Weighted clusters for the spin-1/2 Heisenberg model in a field on a modulated body-centred cubic lattice, J = (1, 0.8, 0.2, 0.5), h = 1

Spins 1/2 sit on an infinite body-centred cubic lattice with a periodic pattern of couplings. Its 3D cell has four sites (A1, A2, B1, B2), and B1(−1,−1,−1) is B1 shifted by (−1,−1,−1) cells. Each cell's 16 bonds form four symmetry classes:
class 1, J₁ = 1: A1–B1, A1–B1(−1,−1,−1), A2–B2, A2–B2(0,1,0) (making chains)
class 2, J₂ = 0.8: B1–B2, B1–B2(0,1,0), B1–B2(0,0,−1), B1–B2(1,1,0) (making a connected net)
class 3, J₃ = 0.2: A1–B1(−1,0,0), A1–B1(−1,−1,0), A2–B2(−1,0,0), A2–B2(0,1,1) (making chains)
class 4, J₄ = 0.5: A1–A2, A1–A2(0,0,−1), A1–A2(0,−1,−1), A1–A2(−1,−1,−1) (making a connected net)
H = Σ J Sᵢ·Sⱼ − h Σ Sᶻᵢ counts each bond once, with h = 1 and ħ = 1. Bound the ground-state energy per site, e.

Bounds are rounded outwards (lower ones down, upper ones up), and the levels in the term-by-term sum down. Unless stated otherwise, gaps and percentages come from the printed numbers.

Let c₁, c₂, c₃, c₄ be the means of ⟨S·S⟩ over each class and m(A), m(B) those of ⟨Sᶻ⟩ over each letter's sites. Then e = c₁ + 0.8 c₂ + 0.2 c₃ + 0.5 c₄ − 0.5 m(A) − 0.5 m(B). Let each bond take the field (5/22)|J| from an A site and (5/28)|J| from a B site. One bond splits by its total Sᶻ, with levels −0.25 ± √(0.5² + (15/616)²), 29/616, 279/616 in class 1; −0.6, 0.2, 2/35, 12/35 in class 2; −0.05 ± √(0.1² + (3/616)²), 29/3080, 279/3080 in class 3; −0.375, 0.125, 1/88, 21/88 in class 4. Term by term, e ≥ −0.7506 − 0.6 − 0.1502 − 0.375 = −1.8758.

Any state bounds e from above. These repeat a unit along the given cell vectors, perhaps with commuting or disjoint gates on top, so that interval arithmetic can evaluate them on the infinite lattice.
optimized unit | repeated by | e ≤
four unentangled spins | (1,0,0) (0,1,0) (0,0,1) | −0.6763
four spins with 16 commuting gates exp(−iθSᶻSᶻ), one a bond, in local axes | (1,0,0) (0,1,0) (0,0,1) | −0.7715
one 16-site cluster | (1,2,0) (1,0,0) (0,1,2) | −0.7392
one 16-site cluster joined by four 4-site gates | (1,2,2) (1,2,0) (1,0,0) | −0.7670

For Anderson's cluster bound, spread one cell's total couplings, 4 for c₁, 3.2 for c₂, 0.8 for c₃, 2 for c₄, −2 for m(A) and −2 for m(B), over the matching terms in a cluster, to make an operator W. Averaged over its symmetry copies, ⟨W⟩ = 4e in the ground state, so e ≥ λ/4 for its lowest eigenvalue λ. The weights can be tuned, and other terms added with weights that cancel over equivalent places, since neither changes that average. These are six of 50 clusters tried with tuned weights, each the best trade-off of bound and simplicity in its size range, except V, picked as a weaker contrast:
I, a class-2 bond with four of its 14 neighbours: B1, B2, A1(1,0,0), A2, A1, A1(1,1,1)
II, B1 with six of its eight neighbours and one further site: B1, A1, A1(1,1,1), A2, B2, B2(0,1,0), A1(1,0,0), A1(1,1,0)
III, a class-1 bond with eight of its 14 neighbours: A1, B1, A2, A1(1,1,1), B2, B2(0,1,0), A2(0,0,−1), A2(0,−1,−1), A1(1,0,0), A1(1,1,0)
IV, B1 with its eight neighbours and three further sites: B1, A1, A1(1,0,0), A1(1,1,0), A1(1,1,1), B2, B2(0,1,0), A2, B2(0,0,−1), A2(0,0,−1), A2(0,−1,−1), B2(1,1,0)
V, a square with eight of its 22 neighbours: A1, A2(0,0,−1), A1(0,1,0), B1(−1,0,0), B2(0,1,0), B2(−1,0,−1), A1(−1,0,0), A1(0,1,1), B1, B1(0,1,0), B1(−1,0,−1), B1(−1,−1,−1)
VI, B1 with its eight neighbours and five further sites: B1, A1, A1(1,1,1), A2, B2, B2(0,1,0), A1(1,0,0), A1(1,1,0), B2(0,0,−1), B2(1,1,0), A2(1,0,0), A2(0,0,−1), A2(1,1,0), A2(0,−1,−1)

The table has certified lower bounds on e, with the number of free weights in brackets. The gap is from a row's best bound to the best trial state's energy, relative to that energy's magnitude, 0.7715.
cluster | sites | bonds by class | equal weights | tuned weights | added pair terms | added three-site terms | gap | seconds
I | 6 | 3+1+1+2 | −1.1585 | −1.0598 (4) | −1.0567 (6) | none free | 37% | 0.4
II | 8 | 4+2+2+2 | −1.1343 | −0.9371 (4) | −0.9366 (6) | none free | 21% | 1
III | 10 | 4+2+4+6 | −1.0436 | −0.9149 (11) | −0.9039 (35) | −0.8997 (107) | 17% | 10
IV | 12 | 6+4+4+6 | −1.0375 | −0.8659 (16) | −0.8556 (60) | not run | 11% | 11
V | 12 | 6+6+4+2 | −1.0178 | −0.9475 (7) | −0.9426 (17) | −0.9417 (27) | 22% | 6
VI | 14 | 8+4+6+10 | −0.9663 | −0.8591 (11) | −0.8519 (37) | not run | 10% | 26
On VI, tuned weights close 55% of the gap from −0.9663 and added pair terms 3.7%. The 10 sites of III beat the 12 of V by 0.042.

Number the sites of VI from 1 to 14. Each row's terms share its weight evenly.
for | terms | equal weight | mean in a ground state of that W | tuned weight
c₁ | 1–2, 1–3 | 1 | −0.296 | 3.14
c₁ | 4–5, 4–6 | 1 | −0.416 | 0.47
c₁ | 9–12, 9–14, 10–11, 10–13 | 2 | −0.408 | 0.39
c₂ | 1–5, 1–6 | 1.6 | −0.349 | 1.54
c₂ | 1–9, 1–10 | 1.6 | −0.304 | 1.66
c₃ | 1–7, 1–8 | 4/15 | −0.212 | 1.02
c₃ | 5–11, 5–14, 6–12, 6–13 | 8/15 | −0.253 | −0.22
c₄ | 2–4, 3–4 | 0.4 | −0.293 | 0.84
c₄ | 2–12, 2–14, 3–11, 3–13 | 0.8 | −0.349 | 1.05
c₄ | 7–11, 7–14, 8–12, 8–13 | 0.8 | −0.364 | 0.11
m(A) | 2, 3 | −4/9 | 0.366 | −1.12
m(A) | 4 | −2/9 | −0.309 | −0.32
m(A) | 7, 8 | −4/9 | 0.400 | −0.18
m(A) | 11, 12, 13, 14 | −8/9 | −0.325 | −0.38
m(B) | 1 | −0.4 | −0.287 | −1.41
m(B) | 5, 6 | −0.8 | 0.356 | −0.26
m(B) | 9, 10 | −0.8 | 0.325 | −0.33
Equal weights let m(A) be −0.325 on site 11 but 0.400 on the equivalent site 7. Tuning gives these two terms the weights −0.095 and −0.090, and both means become 0.078 in a mixture of the tuned W's lowest states. For total Sᶻ = −1, 0, 1, 2, 3, W's lowest levels are −3.3408, −3.4024, −3.4362, −3.4305, −3.3777, and no other sector goes below the least of them. With these rounded weights, interval Cholesky factorization proves W ≥ −3.4362, so e ≥ −0.8591.

That optimum still tells apart operators that the lattice makes equivalent. Added terms equalize the sets (a), (b) and (c) in turn, each the best of up to four tried, using four of the 26 further free weights.
set | added terms | mean just before its turn | weight
(a) | SˣSˣ + SʸSʸ on 1–11, 1–12, 1–13, 1–14 | 0.191 | −0.59
(a) | SˣSˣ + SʸSʸ on 2–5, 2–6, 3–5, 3–6 | 0.214 | 0.36
(a) | SˣSˣ + SʸSʸ on 7–9, 7–10, 8–9, 8–10 | 0.234 | 0.23
(b) | SˣSˣ + SʸSʸ on 2–11, 2–13, 3–12, 3–14 | −0.193 | 0.18
(b) | SˣSˣ + SʸSʸ on 7–12, 7–13, 8–11, 8–14 | −0.212 | −0.18
(c) | Sᶻ₁Sᶻ₄ | 0.056 | 0.2
(c) | Sᶻ₂Sᶻ₉, Sᶻ₃Sᶻ₁₀ | 0.043 | −0.2
The 17 earlier weights are now 3.12, 0.49, 0.39, 1.6, 1.6, 0.98, −0.18, 0.86, 0.99, 0.15, −1.11, −0.35, −0.14, −0.4, −1.44, −0.27, −0.29. With this rounding, W ≥ −3.4146, so e ≥ −0.8537, a gain of 0.0054. With unrounded weights, the three steps bring 86%, 8% and 6% of the gain. The table's −0.8519 comes from a separate certificate, with all 37 free weights tuned to seven decimals.

The best lower bound is the table's entry for VI with added pair terms, whose certificate isn't printed. So −0.8519 ≤ e ≤ −0.7715, which is 0.0952 to 0.1756 below the unentangled state's −0.6763. Diagonalizing 16 sites with periods (1,2,1) (1,0,1) (1,0,−1) gives an uncertified −0.8254.
uncertified mean | optimum of cluster VI | best trial state | difference × coefficient in e
c₁ | −0.3623 | −0.3045 | 0.0578
c₂ | −0.2777 | −0.2704 | 0.0058
c₃ | −0.2340 | −0.2146 | 0.0039
c₄ | −0.3179 | −0.2432 | 0.0374
m(A) | 0.0680 | 0.1081 | −0.0201
m(B) | 0.0552 | 0.0643 | −0.0046
The last column adds up to 0.0802, which differs from cluster VI's gap of 0.0804 owing to rounding.

Retuning cluster IV, without added terms, at other values of h gives these bounds, beside some of its uncertified means:
h | e ≥ | m(A) | m(B)
0.25 | −0.8308 | 0.02 | 0.02
0.5 | −0.8376 | 0.04 | 0.03
0.75 | −0.8491 | 0.06 | 0.05
1.25 | −0.8869 | 0.11 | 0.08
1.5 | −0.9128 | 0.14 | 0.09
2 | −0.9837 | 0.19 | 0.13
Used as a trial state at another h, the original ground state has energy e + (−0.5 m(A) − 0.5 m(B))(h − 1), which can't be below that row's bound. Since e ≤ −0.7715, h = 2 gives 0.5 m(A) + 0.5 m(B) ≤ (−0.9837 + 0.7715)/(−1) ≤ 0.213 and h = 0.25 gives 0.5 m(A) + 0.5 m(B) ≥ (−0.8308 + 0.7715)/0.75 ≥ −0.080.